Bounds from closed walks for the Hubbard model on a two-dimensional net with hexagons, 8-rings and five sites per cell at n = 1

Spin-½ electrons move on an infinite two-dimensional lattice with sites A, B, C, D and E in each cell. Each cell's bonds, with the far end's cell offset in brackets, are of four types:
  α: A–C, B–D, with t = 1
  β: A–E, E–B(1,0), with t = 1
  γ: A–B(0,1), with t = 1
  δ: D–E, E–C(1,0), with t = 0.5
Coordination numbers are 3 for A and B, 2 for C and D, and 4 for E.

  H = −Σ_bonds t T_ij + Σ_sites U d_i,

with T_ij = Σ_σ (c†_iσ c_jσ + h.c.), n_i = n_i↑ + n_i↓ and d_i = n_i↑ n_i↓. Here U = 8. There is n = 1 electron per site, and e is the ground-state energy per site. What do closed walks prove about e and ⟨d⟩?

Bounds are rounded outwards (lower ones down, upper ones up). Gaps come from the printed bounds, as does the percentage after “at least”, which is rounded down.

The Langer–Mattis bound. The lattice is bipartite, so averaging over particle–hole conjugation makes every ⟨n_iσ⟩ = ½. Then b_iσ = (2n_i,−σ − 1)c_iσ has {b, b†} = 1 and ⟨{c, b†}⟩ = 0, so c and b obey Pauli's principle as two orbitals would. Since d = (c†b + b†c)/4 + n_σ/2, H is quadratic in them apart from U/4 per site, and a level ε of the hopping matrix gives the block [[ε, 1], [1, 0]] for each spin. Filling the negative levels gives
  e ≥ 2 − avg √(ε² + 4),
where avg is the mean over that matrix's spectrum. The Fermi sea in a staggered magnetic field ±Δ has ⟨d_i⟩ = ¼ − m_i², m_i being its staggered shift of ⟨n_i↑⟩. With |U|m² ≥ 2Δm − Δ²/|U|,
  e ≤ 2 + Δ²/8 − avg √(ε² + Δ²).

At wave vector k the levels solve ε⁵ − 5.5ε³ + (2 cos k₁ + 2 cos(k₁ − k₂))ε² + (4 − 2 cos k₂)ε − 2 cos k₁ + 0.5 cos(k₁ + k₂) = 0. Let w count the walks of j steps to each site, weighted by the product of their t. Then Σw², averaged over the start, is M_2j = avg ε^2j.
  From A (and likewise B), by j:
    1: 1 on C, E, B(0,1). Σw² = 3.
    2: 3 on A; 1 on E(−1,1), D(0,1), B(1,0); 0.5 on E(−1,0), D, C(1,0). Σw² = 12.75.
    3: 5 on B(0,1); 4.5 on E; 3.25 on C; 1 on A(−1,1), B, A(1,−1), D(1,0); 0.5 on A(−1,0), D(−1,1), C(0,1), E(0,1), A(1,0); 0.25 on D(−1,0). Σw² = 61.125.
    4: 12.75 on A; 6.5 on E(−1,1), B(1,0); 5.25 on D(0,1); 3.25 on E(−1,0), D; 2.75 on C(1,0); 1 on B(−1,1), C(−1,1), B(−1,2), A(0,−1), A(0,1), C(1,−1), E(1,−1), E(1,0), B(1,1); 0.5 on C(−1,0); 0.25 on B(−1,0), C(1,1). Σw² = 312.6875.
  From C (and likewise D), by j:
    1: 1 on A; 0.5 on E(−1,0). Σw² = 1.25.
    2: 1.25 on C; 1 on E, B(0,1); 0.5 on A(−1,0), B; 0.25 on D(−1,0). Σw² = 4.125.
    3: 3.25 on A; 1.75 on E(−1,0); 1 on E(−1,1), D, D(0,1), B(1,0); 0.5 on C(−1,0), B(−1,1), A(0,−1), C(1,0); 0.25 on B(−1,0). Σw² = 18.6875.
    4: 5.25 on B(0,1); 5 on E; 4.125 on C; 3.25 on B; 2.75 on A(−1,0); 1.125 on D(−1,0); 1 on A(−1,1), D(−1,1), A(1,−1), D(1,0); 0.5 on E(−2,0), E(−2,1), C(0,−1), E(0,−1), C(0,1), E(0,1), A(1,0); 0.25 on A(−1,−1). Σw² = 94.78125.
  From E, by j:
    1: 1 on A, B(1,0); 0.5 on D, C(1,0). Σw² = 2.5.
    2: 2.5 on E; 1 on C, B(0,1), A(1,−1), D(1,0); 0.5 on B, A(1,0). Σw² = 10.75.
    3: 4.5 on A, B(1,0); 1.75 on D, C(1,0); 1 on E(−1,0), E(−1,1), D(0,1), C(1,−1), E(1,−1), E(1,0); 0.5 on A(0,−1), B(1,1). Σw² = 53.125.
    4: 10.75 on E; 6.5 on B(0,1), A(1,−1); 5 on C, D(1,0); 3.25 on B, A(1,0); 1 on A(−1,0), A(−1,1), E(0,−1), E(0,1), B(2,−1), B(2,0); 0.5 on D(−1,0), D(−1,1), C(0,−1), C(0,1), D(1,−1), D(1,1), C(2,−1), C(2,0). Σw² = 279.1875.
Carried on to j = 6, this gives M_2 = (2 × 3 + 2 × 1.25 + 2.5)/5 = 2.2, M_4 = (2 × 12.75 + 2 × 4.125 + 10.75)/5 = 8.9, M_6 = (2 × 61.125 + 2 × 18.6875 + 53.125)/5 = 42.55, M_8 = (2 × 312.6875 + 2 × 94.78125 + 279.1875)/5 = 218.825, M_10 = 1177.2625 and M_12 ≈ 6541.9. Numbers marked ≈ are rounded from exact fractions, which the later steps use.

In x = ε², the square root has negative even derivatives and positive odd ones. So Gauss's quadrature overestimates its mean, and Radau's, with an extra node at x = 0, underestimates it.
  One Gauss node, at M_2: e ≥ 2 − √(2.2 + 4) ≥ −0.4900.
  One Radau node, at M_4/M_2 = 89/22 with weight M_2²/M_4 = 242/445, and Δ = 3.7: 2 + 1.71125 − (203/445) × 3.7 − (242/445)√(89/22 + 13.69) gives e ≤ −0.2668.
More nodes are zeros of the orthogonal polynomials P_(j+1) = εP_j − a_j P_(j−1), with a_j = 2.2, 203/110, 3600/2233, 8987/6090, 862547/392160, ≈1.3325. An equation with ≈ has rounded coefficients, and the nodes solve the exact one. Each sum is of weight × square root, and its bound is certified from unrounded values.
  Gauss, to M_6: 406x² − 2297x + 1440 = 0 at 0.71803 and 4.93960; 0.64895 × 2.17210 + 0.35105 × 2.98992 ≈ 2.45920, so e ≥ −0.4592.
  Radau, to M_8, Δ = 3.7: 60x² − 428x + 571 = 0 at 1.77657 and 5.35676; 0.28617 × 3.70000 + 0.45356 × 3.93276 + 0.26027 × 4.36426 ≈ 3.97846, so e ≤ −0.2672.
  Gauss, to M_10: x³ − 9.3328x² + 21.961x − 7.8011 ≈ 0 at 0.43029, 3.15362 and 5.74890; 0.51396 × 2.10483 + 0.31417 × 2.67463 + 0.17187 × 3.12232 ≈ 2.45872, so e ≥ −0.4588.
  Radau, to M_12, Δ = 3.7: x³ − 10.665x² + 31.466x − 20.482 ≈ 0 at 0.90498, 3.79243 and 5.96793; 0.17717 × 3.70000 + 0.41386 × 3.82034 + 0.28280 × 4.18120 + 0.12617 × 4.43373 ≈ 3.97846, so e ≤ −0.2672.
Walks of 16, 24 or 32 steps give −0.4588 ≤ e ≤ −0.2672, in <0.1 s. By Radau's rule the lower formula is at most −0.4587.

Anderson's bound instead spreads one cell of H − μN over equivalent terms of an operator h on the sites A00 B00 C00 D00 E00 B01, numbered from 1, and takes its lowest level over all particle numbers. Sites are named by position, so B10 is site B of cell (1,0). The best weights, at μ = 4, round to
  h = −1.44 T_13 − 0.56 T_24 − 2 T_15 − T_16 − T_45 + 16.23 d_1 − 0.12 d_2 − 0.11 d_6 + 5.14 d_3 + 10.86 d_4 + 8 d_5 − 8.11 n_1 + 0.06 n_2 + 0.05 n_6 − 2.57 n_3 − 5.43 n_4 − 4 n_5.
With 0, 1, 2, … electrons the lowest levels are about 0.00, −9.32, −15.42, −19.65, −22.11, −22.153, −22.154, −22.157, −22.117, −19.66, −15.43, −9.32, 0.00. The proved minimum gives e ≥ [−22.1573 + 4 × 5]/5 ≥ −0.4315. A separate certificate, not shown, has less rounded coefficients, and its own minimum over all particle numbers gives −0.4308.
Below, U varies, and the best bounds' gap is relative to |upper bound|.
U | Langer–Mattis | cluster | upper bound | gap
2 | −0.9200 | −1.0245 | −0.7981 | 15%
4 | −0.7009 | −0.7379 | −0.4952 | 42%
8 | −0.4588 | −0.4308 | −0.2672 | 61%
16 | −0.2598 | −0.2221 | −0.1364 | 63%
32 | −0.1355 | −0.1114 | −0.0685 | 63%
The cluster is better at U = 8, 16 and 32. At large U the two formulas tend to −4.4/|U| and −2.2/|U|.

At U = 8, a matrix-product state of bond dimension 120 on independent strips improves the upper bound to −0.3077, so at least 21% of the gap between the two 32-step bounds lies on the upper side. Thus −0.4308 ≤ e ≤ −0.3077. The lower bound comes from the separate certificate for the cluster. Since e is concave in U with slope ⟨d⟩, the chord to U = 16 gives ⟨d⟩ ≥ (−0.2221 + 0.3077)/8 ≥ 0.010, and that to U = 4 gives ⟨d⟩ ≤ (−0.3077 + 0.7009)/4 ≤ 0.099. Uncertified, the lower formula's slope is 0.042, and the best trial state has 0.034.